Quantum free energy of scalar vibrations on the close-packed triangular bilayer with two types of bond at T = 1/4

The infinite close-packed triangular bilayer has sites A and B in each cell (r₁,r₂). With a bare letter meaning cell 0, the bonds of type 1 are the translates of A–A(1,0), A–A(0,1), A–A(1,−1), A–B, A–B(−1,0) and A–B(0,−1); those of type 2 are the translates of B–B(1,0), B–B(0,1) and B–B(1,−1). Each site has one displacement u, with mass 1. Bonds have energy ½κ(u − u′)², with κ = 1 on type 1 and 2 on type 2. With ħ and Boltzmann's constant 1, bound W, the excess of the quantum over the classical free energy per mode.

Bounds are rounded outwards (lower ones down, upper ones up), and the gaps between them come from the printed numbers.

W is the mean of g = T ln(sinh y/y), y = 2√x, over the eigenvalues x = ω² of D, the matrix of force constants. As a sum of T ln(1 + x/ν²) over Matsubara frequencies ν, g(x) has derivatives of alternating sign. The absolute entries of D map the site weights (1, 3) to (24, 84), at most 28 times as much, so x ≤ 28.

Summing the squares in a row of Dᵏ gives the diagonal of D²ᵏ.
At A, D²: 9² + 9×1² = 90; D⁴: 90² + 3×18² + 6×15² + 3×6² + 6×3² + 6×2² + 6×1² = 10614; D⁶: 954² + 3×294² + 6×191² + 3×178² + 6×75² + 6×40² + 6×21² + 6×17² + 3×14² + 6×7² + 12×3² + 6×1² = 1532088.
At B, D²: 15² + 6×2² + 3×1² = 252; D⁴: 252² + 6×51² + 3×18² + 6×8² + 3×6² + 6×4² + 6×3² = 80724; D⁶: 4446² + 6×1096² + 6×302² + 3×294² + 3×178² + 6×127² + 6×75² + 12×24² + 6×21² + 3×14² + 6×8² + 6×7² = 28017144.

For k = 0, 1, …, the moments mₖ = ⟨xᵏ⟩ begin 1, 12, 171, 2700, 45669, 808902, 14774616, 275508000. The means of (28 − x)xᵏ begin 16, 165, 2088, 29931, 469830, 7874640.

A Gauss, Radau or Lobatto rule replaces the spectrum by a few weighted nodes with the same moments up to order K, fixing none, one or both ends of x's range as nodes. The others are the roots of a polynomial that is orthogonal under the weight which vanishes at those ends. The rule integrates a Hermite interpolant of g, whose remainder has one sign, so rules with a node at 0 give lower bounds and the others upper bounds.
K = 1: Lobatto gives (4/7) g(0) + (3/7) g(28), so W ≥ 0.806.
   Gauss gives g(12), so W ≤ 1.075.
K = 2: Radau gives (3/19) g(0) + (16/19) g(57/4), so W ≥ 1.017.
   Radau gives (256/283) g(165/16) + (27/283) g(28) ≈ 0.875 + 0.180, so W ≤ 1.055.
K = 3: Lobatto gives (687/6496) g(0) + 0.8497 g(696/55) + 0.04456 g(28) ≈ 0 + 0.947 + 0.084, so W ≥ 1.031.
   Gauss, from the roots of x² − 24x + 117, gives 0.5000 g(12 − 3√3) + 0.5000 g(12 + 3√3) ≈ 0.359 + 0.686, so W ≤ 1.045.
K = 4: Radau, from the roots of 351x² − 9592x + 57711, gives 0.04554 g(0) + 0.58756 g(8.9435) + 0.36690 g(18.384) ≈ 0 + 0.5140 + 0.5259, so W ≥ 1.0399.
   Radau, from the roots of 2061x² − 44792x + 192957, gives 0.4029 g(5.921) + 0.5829 g(15.81) + 0.01422 g(28) ≈ 0.2610 + 0.7557 + 0.0268, so W ≤ 1.0435.
K = 5: Lobatto, from the roots of 64319x² − 1669558x + 9460031, gives 0.03844 g(0) + 0.5378 g(8.356) + 0.41913 g(17.601) + 0.004586 g(28) ≈ 0 + 0.4482 + 0.5837 + 0.0086, so W ≥ 1.0405.
   Gauss, from the roots of 1314x³ − 43119x² + 389098x − 843627, gives 0.14652 g(3.1805) + 0.55897 g(10.612) + 0.2945 g(19.02) ≈ 0.0587 + 0.5517 + 0.4317, so W ≤ 1.0421.

Gaps are relative to the last row's midpoint, W ≈ 1.04, and some odd K are skipped.
K | W ≥ | W ≤ | gap/W
6 | 1.04137 | 1.04193 | 0.054%
7 | 1.04148 | 1.04175 | 0.026%
8 | 1.04160 | 1.04172 | 0.012%
10 | 1.041645 | 1.041667 | 0.0021%
12 | 1.0416530 | 1.0416579 | 0.00047%
14 | 1.0416548 | 1.0416559 | 0.00011%
These rules and 20 exact moments took 0.07 s. The Wigner–Kirkwood series begins 2 − 19/5 + 320/21 − 121784/1575 ≈ −63.89, with growing terms. Over a range of T, K = 8 gives:
T | W ≥ | W ≤
1 | 0.452010 | 0.452011
1/2 | 0.744873 | 0.744876
1/4 | 1.04160 | 1.04172
1/8 | 1.27447 | 1.27521
1/16 | 1.4336 | 1.4353

Doubling the mass of every B changes the moments to 1, 33/4, 609/8, 11841/16, 238017/32, …, and K = 14 then gives 0.8079765 ≤ W′ ≤ 0.8079767. The reduced isotopic partition-function ratio r per B has ln r = 2(W − W′)/T, so 1.869424 ≤ ln r ≤ 1.869436, where Bigeleisen and Mayer's first-order formula gives 5.00.